Stretching zero-point energy of FSbCl

Consider the 2 bonds of FSbCl, leaving out all other motion: 1 is Sb–F (1.928 Å, a = 1.74 Å⁻¹); 2 is Sb–Cl (2.356 Å, a = 1.42 Å⁻¹). With Δrᵢ a bond's extension and aᵢ its Morse parameter, let xᵢ = aᵢΔrᵢ ∈ ℝ, pᵢ = −i∂/∂xᵢ and yᵢ = 1 − exp(−xᵢ). Wilson's kinetic matrix and B3LYP/def2-TZVPP force constants, rounded and without couplings under 0.4%, give symmetric matrices g and f. In cm⁻¹, H = p·gp + y·fy, with

p·gp = 3.11p₁² + 1.25p₂² − 0.087p₁p₂,
y·fy = 29100y₁² + 26100y₂² + 3200y₁y₂.

Bound its lowest eigenvalue E. All claims are about this model, not about experiment.

Bounds, including any figure marked "at least" or "at most", are rounded outwards (lower ones down, upper ones up); within lower bounds, ε and d·η/2 are rounded up, and the bonds' energies down, while the full N is shrunk slightly. The percentages below come from the printed numbers.

Uncoupled, each bond would be a Morse oscillator with energy √(gᵢᵢfᵢᵢ) − gᵢᵢ/4, in all 300.0563 + 180.3114 = 480.3677. Since |2gᵢⱼpᵢpⱼ| ≤ ε(gᵢᵢpᵢ² + gⱼⱼpⱼ²) for ε = |gᵢⱼ|/√(gᵢᵢgⱼⱼ), and likewise for f, paying for the cross terms leaves the shares (0.977, 0.977) of the gᵢᵢ and (0.941, 0.941) of the fᵢᵢ. So E ≥ 287.68 + 172.88 = 460.56, and with one quantum in bond 2 the next level is at least 804.49.

Completing a square with any vector field F(x) gives p·gp ≥ div F − F·g⁻¹F. Take F = N(y − η) for a matrix N with diagonal d, so that div F = Σdᵢ(1 − yᵢ), and put η = f⁻¹d/2. What remains is a quadratic form, and

E ≥ tr N − d·η/2 whenever f − Nᵀg⁻¹N ⪰ 0.

For N = diag(296.3, 176.3) that matrix has the pivots 857, 19.6, and E ≥ 472.6 − 1.01. The choice N = √(gf) makes the matrix vanish. Its trace is half the sum of the harmonic frequencies 360.6, 601.6, which before their rounding is at least 481.09527. It has d = (300.70, 180.40) and η = (0.00499, 0.00315), whose unrounded values give d·η/2 ≤ 1.03487. A rounded version that passes the test exactly is N = [300.69, 7.98; 1.53, 180.39], which gives 480.045.

From above, take the product of exp(−bᵢ(1 − mᵢ)xᵢ + bᵢyᵢ), with b = (96.73, 144.5) and means ⟨y⟩ = m = (0.005, 0.00315). Its energy is 239.691 (kinetic) + 239.694 (variances) + 1.037 (m·fm). Ritz's method multiplies it by polynomials in y. Each distance below is to the best opposite bound, 480.060914 or 480.060915, relative to the anharmonic correction 1.03487.

method | bound | distance | time
N diagonal | ≥ 471.59 | 819% | 20 ms
N full (4 entries) | ≥ 480.06040 | 0.050% | 2 ms
degree 0 (1 function) | ≤ 480.43 | 36% | 10 ms
degree 2 (6 functions) | ≤ 480.0624 | 0.14% | 10 ms
degree 4 (15 functions) | ≤ 480.060919 | 0.00048% | 10 ms
degree 6 (28 functions) | ≤ 480.060915 | 9.7×10⁻⁵% | 10 ms

Temple's inequality, with the variance 1.671×10⁻⁵ at degree 6 and the next level's bound 804.49, gives E ≥ 480.060914. That beats the full N. So 480.060914 ≤ E ≤ 480.060915 for FSbCl, and the uncoupled value is too high by at least 0.30.

Relative to the diagonal, bonds 1 and 2 are coupled by −0.022 in g and 0.058 in f, and their y's have correlation −0.039 in the Ritz state. Ignoring it costs at most 8.5 from below (N diagonal) and at most 0.37 from above (a product).

Gaps and ratios use the printed bounds unless stated. Intermediate decimals and uncertified values are each rounded from full precision. The final lower bound is from Temple's inequality. The rounded N that is printed proves less.